A moment bootstrap for the ionic Hubbard model on the dimerized chain at n = 1/3

Spin-½ electrons move on an infinite one-dimensional lattice with sites A and B in each cell. Each cell's bonds, with the far end's cell offset in brackets, are of two types:
  α (strong): A–B, with t = 1
  β (weak): B–A(1), with t = 0.5
Each site has two bonds.

  H = −Σ_bonds t T_ij + Σ_sites [U d_i + ε n_i],

with T_ij = Σ_σ (c†_iσ c_jσ + h.c.), n_i = n_i↑ + n_i↓ and d_i = n_i↑ n_i↓. Here U = 2; ε = −3 on A; ε = 3 on B. There are n = 1/3 electrons per site, or 2/3 per cell, and e is the ground-state energy per site. Which families of operators raise the lower bound on e most?

Bounds on e are rounded outwards (lower ones down, upper ones up). Gaps and percentages come from the rounded bounds.

For any operators O_a, the matrix ⟨O_a† O_b⟩ is positive semidefinite. The expectation values (moments) of a ground state averaged over the symmetries of H obey this. So the least energy of all symmetric moments that do, and that have the given density, is a lower bound, which a sum of squares certifies. Sites are named by position, so B1 is site B of cell 1. The equations of motion
  [c↑(A1), H] = −0.5 c↑(B0) − 3 c↑(A1) + 2 n↓(A1) c↑(A1) − c↑(B1),
  [c↑(B0), H] = −c↑(A0) + 3 c↑(B0) + 2 n↓(B0) c↑(B0) − 0.5 c↑(A1)
suggest which O to try.

Positive density matrices on single bonds, kept throughout, give e ≥ −1.11804. At that optimum the amplitudes g = ⟨c†_i↑ c_j↑⟩ around site A have Σg² = 2 × 0.075² ≈ 0.011, within Pauli's limit ⟨n↑⟩(1 − ⟨n↑⟩) = 0.316 × 0.684 ≈ 0.216. Operators are taken from windows: those of radius 0 to 2, counted in bonds, around the sites B0 A1 hold 2, 4 and 6 sites. Taking as O every c_i and c†_i in the largest window gains nothing at this precision. That optimum has Σg² = 2 × 0.075² ≈ 0.011. The site is empty, spin up, spin down or doubly occupied with probabilities 0.369, 0.3155, 0.3155 and 0, for which Cauchy–Schwarz allows 0.3155(√0.369 + √0)² ≈ 0.116. Adding b_iσ = (2n_i,−σ − 1)c_iσ gives −1.10492.

Upper bounds come from trial states. Uncorrelated sites, filled at random so as to minimize just the on-site terms, have energy −1. A Hartree–Fock state (local spins up to 0.32, a net spin of 0.17 per site) gives e ≤ −1.08822. Matrix-product states of bond dimension 16, 40 and 100 give e ≤ −1.09066, −1.09088 and −1.09091. A gap is the distance from a lower bound to −1.09091, relative to the energy −1 + 1.09091 = 0.09091 gained over the uncorrelated sites.

Each round now tries every remaining family and keeps the best. One-site operators fill the window of radius 2, and the others that of radius 1, which has 3 bonds. Here a pair i, j is a bond; a triple i, j, k is any three connected sites; ñ_i = n_i − 1; S is the spin. Adjoints and all spin components are included. The 3-site ρ is the density matrix of the sites A0 B0 A1 and B0 A1 B1. A ground state also has ⟨[H, O]⟩ = 0, which is tried for number-conserving O of low degree whose equation needs no new moments. Each entry is the rise of the rounded lower bound, in percent of the distance 0.01401 from −1.10492 to the upper bound, and 0 stands for anything under 0.05.
family | new moments at first | round 1 | round 2 | round 3 | round 4 | round 5 | round 6
{n_i, n_i², S_i, c†_i c_j} | 75 | 0 | 0.1 | 0.1 | 0 | 0 | 0
{c_i c_i, c_i c_j} | 23 | 0 | 0 | 0.1 | 0 | 0 | 0
ñ_i c_j | 52 | 5.4 | 0.9 | 1.3 | 1.8 | 0.9 | kept
S_i c_j | 56 | 10.3 | 0.9 | 1.3 | 1.6 | 0.9 | 0.6
c†_i c_j c_j | 50 | 0 | 0.4 | 0.5 | 2.3 | kept | kept
S_i S_j | 7 | 0 | 0 | 0.1 | 0 | 0 | 0
ñ_i ñ_j | 5 | 0 | 0 | 0.1 | 0 | 0 | 0
{c†_i b_j, b†_i b_j} | 66 | 8.1 | 0 | 0.1 | 0 | 0 | 0
S_i b_j | 56 | 10.1 | 0.9 | 0.7 | 0.8 | 0.4 | 0.3
c†_i c_j c_k | 121 | 5.7 | 1.4 | kept | kept | kept | kept
ñ_i ñ_j c_k | 128 | 0 | 1.2 | 3.5 | kept | kept | kept
3-site ρ | 148 | 46.2 | kept | kept | kept | kept | kept
⟨[H, O]⟩ = 0 | 0 | 0.1 | 0.1 | 0.4 | 0.5 | 0.4 | 0.3
Once c†_i c_j c_k is in, the gain from ñ_i ñ_j c_k grows from 1.2% to 3.5%. Once ñ_i ñ_j c_k is in, the gain from c†_i c_j c_j grows from 0.5% to 2.3%. Most of what S_i c_j offered in round 1 is also supplied by 3-site ρ. Most of what S_i b_j offered in round 1 is also supplied by 3-site ρ.

In the ladder each row adds to those above it. The last columns are some uncertified means at one optimum. Sums and limits use their unrounded values.
added | moments | largest matrix | seconds for this solve alone | lower bound | gap | d_i on A | n_i on A | n_i on B | T_ij on α | T_ij on β | Σg² | its Cauchy–Schwarz limit
bonds only | 24 | 4 | <0.1 | −1.11804 | 30% | 0.000 | 0.631 | 0.035 | 0.298 | 0.298 | 0.011 | 0.116
c_i | 31 | 6 | <0.1 | −1.11804 | 30% | 0.000 | 0.631 | 0.035 | 0.298 | 0.298 | 0.011 | 0.116
b_i | 52 | 12 | <0.1 | −1.10492 | 15% | 0.000 | 0.634 | 0.033 | 0.279 | 0.252 | 0.009 | 0.116
3-site ρ | 200 | 12 | <0.1 | −1.09845 | 8.3% | 0.003 | 0.635 | 0.032 | 0.274 | 0.242 | 0.008 | 0.139
c†_i c_j c_k | 277 | 24 | 0.2 | −1.09826 | 8.1% | 0.003 | 0.635 | 0.032 | 0.273 | 0.240 | 0.008 | 0.139
ñ_i ñ_j c_k | 378 | 30 | 0.3 | −1.09777 | 7.5% | 0.003 | 0.636 | 0.031 | 0.271 | 0.237 | 0.008 | 0.138
c†_i c_j c_j | 423 | 36 | 0.3 | −1.09745 | 7.2% | 0.003 | 0.636 | 0.031 | 0.270 | 0.236 | 0.008 | 0.138
ñ_i c_j | 446 | 42 | 0.4 | −1.09733 | 7.1% | 0.003 | 0.636 | 0.031 | 0.269 | 0.235 | 0.008 | 0.138
S_i c_j | 500 | 48 | 0.5 | −1.09724 | 7.0% | 0.003 | 0.636 | 0.031 | 0.269 | 0.235 | 0.008 | 0.138
all the others at once | 744 | 54 | 0.7 | −1.09722 | 6.9% | 0.003 | 0.636 | 0.031 | 0.269 | 0.234 | 0.008 | 0.138

From the bound −1.09724 after round 6, leaving out c_i costs 0.00046; ñ_i ñ_j c_k costs 0.00036; c†_i c_j c_k costs 0.00020; b_i costs 0.00014; 3-site ρ costs 0.00010; ñ_i c_j costs 0.00009; S_i c_j costs 0.00009; c†_i c_j c_j costs next to nothing.

The gap 0.00631 of the best bound splits among the terms of H by the difference of their uncertified means:
term | coefficient per site | mean in the bound | in the best trial state | part of the gap
d_i on A | 1 | 0.00326 | 0.00218 | −0.00108
n_i on A | −1.5 | 0.63585 | 0.63810 | −0.00338
d_i on B | 1 | 0.00010 | 0.00008 | −0.00002
n_i on B | 1.5 | 0.03082 | 0.02856 | −0.00339
T_ij on α bonds | −0.5 | 0.26890 | 0.25521 | 0.00685
T_ij on β bonds | −0.25 | 0.23432 | 0.20501 | 0.00733

Result: −1.09722 ≤ e ≤ −1.09091, a gap of 6.9%. The best mean-field energy found, −1.08822, is too high by 0.00269 to 0.00900.